Quantum free energy of scalar vibrations on the stacked Lieb lattice with two types of bond at T = 1/2

The infinite stacked Lieb lattice has sites A, B and C in each cell (r₁,r₂,r₃). With a bare letter meaning cell 0, the bonds of type 1 are the translates of A–A(0,0,1), A–B, A–B(−1,0,0), A–C and A–C(0,−1,0); those of type 2 are the translates of B–B(0,0,1) and C–C(0,0,1). Each site has one displacement u, with mass 1 and a pinning energy (1/2)u². Bonds have energy ½κ(u − u′)², with κ = 1 on type 1 and 2 on type 2. With ħ and Boltzmann's constant 1, bound W, the excess of the quantum over the classical free energy per mode.

Bounds are rounded outwards (lower ones down, upper ones up), and the gaps between them come from the printed numbers.

W is the mean of g = T ln(sinh y/y), y = √x, over the eigenvalues x = ω² of D, the matrix of force constants. As a sum of T ln(1 + x/ν²) over Matsubara frequencies ν, g(x) has derivatives of alternating sign. The largest absolute row sum of D is 13, so x ≤ 13, and pinning gives x ≥ 1.

Summing the squares in a row of Dᵏ gives the diagonal of D²ᵏ.
At A, D²: 7² + 6×1² = 55; D⁴: 55² + 6×14² + 8×3² + 6×1² = 4279; D⁶: 469² + 6×166² + 8×63² + 6×21² + 8×7² + 8×4² + 14×1² = 420229; D⁸: 4279² + 6×1904² + 8×957² + 2×342² + 4×324² + 8×196² + 8×112² + 14×28² + 8×15² + 8×11² + 24×6² + 4×2² + 6×1² = 48464071.
At B and C, D²: 7² + 2×2² + 2×1² = 59; D⁴: 59² + 2×28² + 2×14² + 2×4² + 4×3² + 6×1² = 5515; D⁶: 553² + 2×328² + 2×166² + 2×84² + 4×63² + 6×21² + 2×8² + 4×7² + 12×5² + 6×1² = 609353.

For k = 0, 1, …, the moments mₖ = ⟨xᵏ⟩ begin 1, 7, 173/3, 525, 5103, 155771/3, 1638935/3, 17684933/3. The means of (13 − x)xᵏ begin 6, 100/3, 674/3, 1722, 43246/3, 128696. Those of (x − 1)xᵏ begin 6, 152/3, 1402/3, 4578, 140462/3, 494388, and with both factors 82/3, 574/3, 4492/3, 38080/3.

A Gauss, Radau or Lobatto rule replaces the spectrum by a few weighted nodes with the same moments up to order K, fixing none, one or both ends of x's range as nodes. The others are the roots of a polynomial that is orthogonal under the weight which vanishes at those ends. The rule integrates a Hermite interpolant of g, whose remainder has one sign, so rules with a node at 1 give lower bounds and the others upper bounds.
K = 1: Lobatto gives (1/2) g(1) + (1/2) g(13) ≈ 0.040 + 0.407, so W ≥ 0.447.
   Gauss gives g(7), so W ≤ 0.488.
K = 2: Radau gives (13/67) g(1) + (54/67) g(76/9) ≈ 0.01566 + 0.46063, so W ≥ 0.4762.
   Radau gives (54/67) g(50/9) + (13/67) g(13) ≈ 0.3214 + 0.1581, so W ≤ 0.4795.
K = 3: Lobatto gives (13/108) g(1) + (41/54) g(7) + (13/108) g(13) ≈ 0.009716 + 0.369988 + 0.098053, so W ≥ 0.47775.
   Gauss, from the roots of 3x² − 42x + 121, gives 0.5000 g((21 − √78)/3) + 0.5000 g((21 + √78)/3) ≈ 0.15069 + 0.32749, so W ≤ 0.47818.
K = 4: Radau, from the roots of 533x² − 8527x + 30491, gives 0.06838 g(1) + 0.5657631 g(5.395485) + 0.3658574 g(10.60264) ≈ 0.0055196 + 0.2198669 + 0.2526217, so W ≥ 0.478008.
   Radau, from the roots of 533x² − 6397x + 15581, gives 0.3658574 g(3.397361) + 0.565763 g(8.60451) + 0.06838 g(13) ≈ 0.093873 + 0.328487 + 0.055702, so W ≤ 0.478062.
K = 5: Lobatto, from the roots of 41x² − 574x + 1772, gives (355/7434) g(1) + 0.452246 g(4.59574) + 0.4522464 g(9.404265) + (355/7434) g(13) ≈ 0.0038547 + 0.1524570 + 0.2828206 + 0.0388998, so W ≥ 0.478032.
   Gauss, from the roots of 13x³ − 273x² + 1680x − 2842, gives 0.24387 g((91 − √3003)/13) + (355/693) g(7) + 0.243867 g((91 + √3003)/13) ≈ 0.052108 + 0.249628 + 0.176305, so W ≤ 0.478041.

Gaps are relative to the last row's midpoint, W ≈ 0.478.
K | W ≥ | W ≤ | gap/W
6 | 0.4780370 | 0.4780382 | 0.00025%
7 | 0.47803756 | 0.47803775 | 4.0×10⁻⁵%
These rules and 16 exact moments took 0.06 s. The Wigner–Kirkwood series begins 7/12 − 173/1080 + 5/54 − 27/400 ≈ 0.4482. Over a range of T, K = 7 gives:
T | W ≥ | W ≤
2 | 0.143416 | 0.143417
1 | 0.274098 | 0.274099
1/2 | 0.478037 | 0.478038
1/4 | 0.713252 | 0.713269
1/8 | 0.914552 | 0.914644

Doubling the mass of every A changes the moments to 1, 35/6, 523/12, 9065/24, 56881/16, …, and K = 7 then gives 0.40506016 ≤ W′ ≤ 0.40506038. The reduced isotopic partition-function ratio r per A has ln r = 3(W − W′)/T, so 0.4378630 ≤ ln r ≤ 0.4378656, where Bigeleisen and Mayer's first-order formula gives 0.583.